⁶²Ga in the p3/2–f5/2–p1/2–g9/2 shell model with a Gaussian force

⁶²Ga is modelled as three protons and three neutrons outside an inert ⁵⁶Ni core, in the finite basis of the orbits 1p3/2, 0f5/2, 1p1/2 and 0g9/2 at ε = 0, 0.8, 1.1 and 3.5 MeV. They interact only through the force v exp(−r₁₂²/(0.6 b)²), for oscillator orbitals of length b, with v = −72, −48, 24 and 120 MeV in triplet-even, singlet-even, triplet-odd and singlet-odd states. Bound the ground-state energy E, the lowest of 182,184 levels.

Bounds are rounded outwards (lower ones down, upper ones up). Gaps come from the printed numbers, and each set of other percentages is rounded to sum to 100%, counting any unlisted rest.

Some diagonal elements of the interaction V, in MeV:
p3/2–p3/2, J = 0…3: −0.98, −0.49, −0.16, −1.24
p3/2–f5/2, J = 1…4: −1.51, −0.55, −0.32, −0.40 (T = 0) and 0.21, 0.02, 0.05, −0.29 (T = 1)
f5/2–f5/2, J = 0…5: −0.84, −0.20, −0.18, −0.39, −0.06, −1.14
Between J = 0 pairs in p3/2, f5/2, p1/2, g9/2, V ≈ [−0.98, −0.47, −0.81, −0.55; −0.47, −0.84, −0.29, −1.23; −0.81, −0.29, −0.41, −0.43; −0.55, −1.23, −0.43, −1.05].

Average over all determinants of protons (p3/2)³, neutrons (p3/2)³. Pair counts times means of the unrounded V, isospin 0 then 1, are 5.625·(−1.015) + 9.375·(−0.300) for p3/2–p3/2. With Σε = 0, this centroid gives E ≤ −8.52.

H is the sum over 15 pairs of V + (ε₁ + ε₂)/5, whose lowest eigenvalues, with their (J, T), are at least −2.671 (1⁺, 0), −2.279 (0⁺, 1), −1.829 (1⁺, 0) and −1.355 (3⁺, 0). So E ≥ 15·(−2.671) ≥ −40.07. By Yang's bound one pair state holds at most 6·40/(2·44) = 30/11 pairs, so filling the multiplets gives E ≥ (90/11)·(−2.671) + (75/11)·(−2.279) ≥ −37.40.

Minimizing ⟨H⟩ over two-body density matrices that obey necessary conditions gives a lower bound. Coupled to good angular momentum, the matrix has 133 entries. D, Q and G require ⟨O†O⟩ ≥ 0 for O = aa, a†a† and a†a, and T1 and T2 require ⟨O†O + OO†⟩ ≥ 0 for a†a†a† and a†a†a, in blocks labelled by the rank, parity and isospin of O. Where a row's optimum clearly violates a block not yet imposed, one is named.
conditions | blocks, largest size | E ≥ | gap | violated eigenvalue | time
D | 26, 6 | −40.06 | 931% | G(0⁺, 1): −1.3 | 30 ms
DQ | 52, 6 | −40.06 | 931% | G(0⁺, 1): −1.3 | 60 ms
DG | 58, 9 | −15.32 | 122% | T2(3/2⁻, 1/2): −0.12 | 0.1 s
DQG | 84, 9 | −15.32 | 122% | T2(3/2⁻, 1/2): −0.12 | 0.2 s
+T1 | 130, 34 | −15.32 | 122% | T2(3/2⁻, 1/2): −0.12 | 1 s
+T2 | 181, 102 | −14.14 | 84% | – | 15 s
From above, Hartree–Fock (0.2 s) gives −10.16 and diagonalization in the better parity sector (91,564 states, 9 s) gives −11.58. So −14.14 ≤ E ≤ −11.58 MeV, with the lower bound from the +T2 row, whose own certificate isn't printed. Gaps to that upper bound are shares of 3.06 MeV, the trial state's gain below the centroid.

In the trial state, the DQG certificate's squares make up its gap of 3.74 MeV (G 89%, D 11%). Of its 32 G blocks, these matter most. Listed, from unrounded values, are the lowest eigenvalue at the DQ optimum, the MeV lost if the block is dropped, its squares' value in the trial state, and the main transitions in its leading square.
block | eigenvalue | loss | value | transitions
(0⁺, 1) | −1.30 | 4.7 | 0.001 | 56% g9/2→g9/2, 24% f5/2→f5/2, 13% p3/2→p3/2
(1⁺, 0) | −1.19 | 2.2 | 0.62 | 97% g9/2→g9/2
(1⁺, 1) | −0.92 | 1.3 | 1.87 | 30% g9/2→g9/2, 19% p3/2→p3/2, 19% p1/2→p3/2
(2⁺, 0) | −0.69 | 0.27 | 0.17 | 39% f5/2→p1/2, 35% f5/2→p3/2, 18% p1/2→f5/2
(3⁺, 0) | −0.36 | 0.25 | 0.11 | 89% g9/2→g9/2, 7% f5/2→f5/2
(3⁻, 0) | −0.21 | 0.17 | 0.14 | 92% g9/2→p3/2, 4% p3/2→g9/2
(5⁻, 0) | −0.19 | 0.12 | 0.13 | 55% g9/2→p1/2, 29% g9/2→p3/2, 8% g9/2→f5/2
(2⁺, 1) | −1.24 | 0.11 | 0.10 | 28% f5/2→p1/2, 23% p1/2→p3/2, 16% g9/2→g9/2

The orbits' occupations (uncertified), and the number of pairs in the fullest J = 0 isotriplet, with I the total spin:
optimum | p3/2 | f5/2 | p1/2 | g9/2 | pairs | ⟨I²⟩
DQ | 2.91 | 1.18 | 1.30 | 0.62 | <0.001 | −119.8
DQG | 3.46 | 1.09 | 1.16 | 0.29 | 1.85 | 0.3
+T1 | 3.46 | 1.09 | 1.16 | 0.29 | 1.85 | 0.3
+T2 | 4.11 | 0.57 | 1.13 | 0.18 | 1.98 | 0.6
Hartree–Fock | 5.30 | 0.02 | 0.68 | 0 | 1.11 | 14.5
diagonalization | 4.24 | 0.23 | 1.46 | 0.07 | 1.22 | 2.0

The lowest level of each of these spins, with the same H, has these two lower bounds and upper bound:
I | DQG | +T2 | E ≤
0 | −15.31 | −13.86 | −11.38
1 | −15.30 | −14.12 | −11.58
2 | −15.23 | −14.04 | −10.72
3 | −15.13 | −13.90 | −11.08
4 | −14.95 | −13.66 | −9.72
5 | −14.69 | −13.33 | −9.98
6 | −14.36 | −12.91 | −8.42
These figures can't order I = 0, 2, 3, 4, 5 or 6 against I = 1.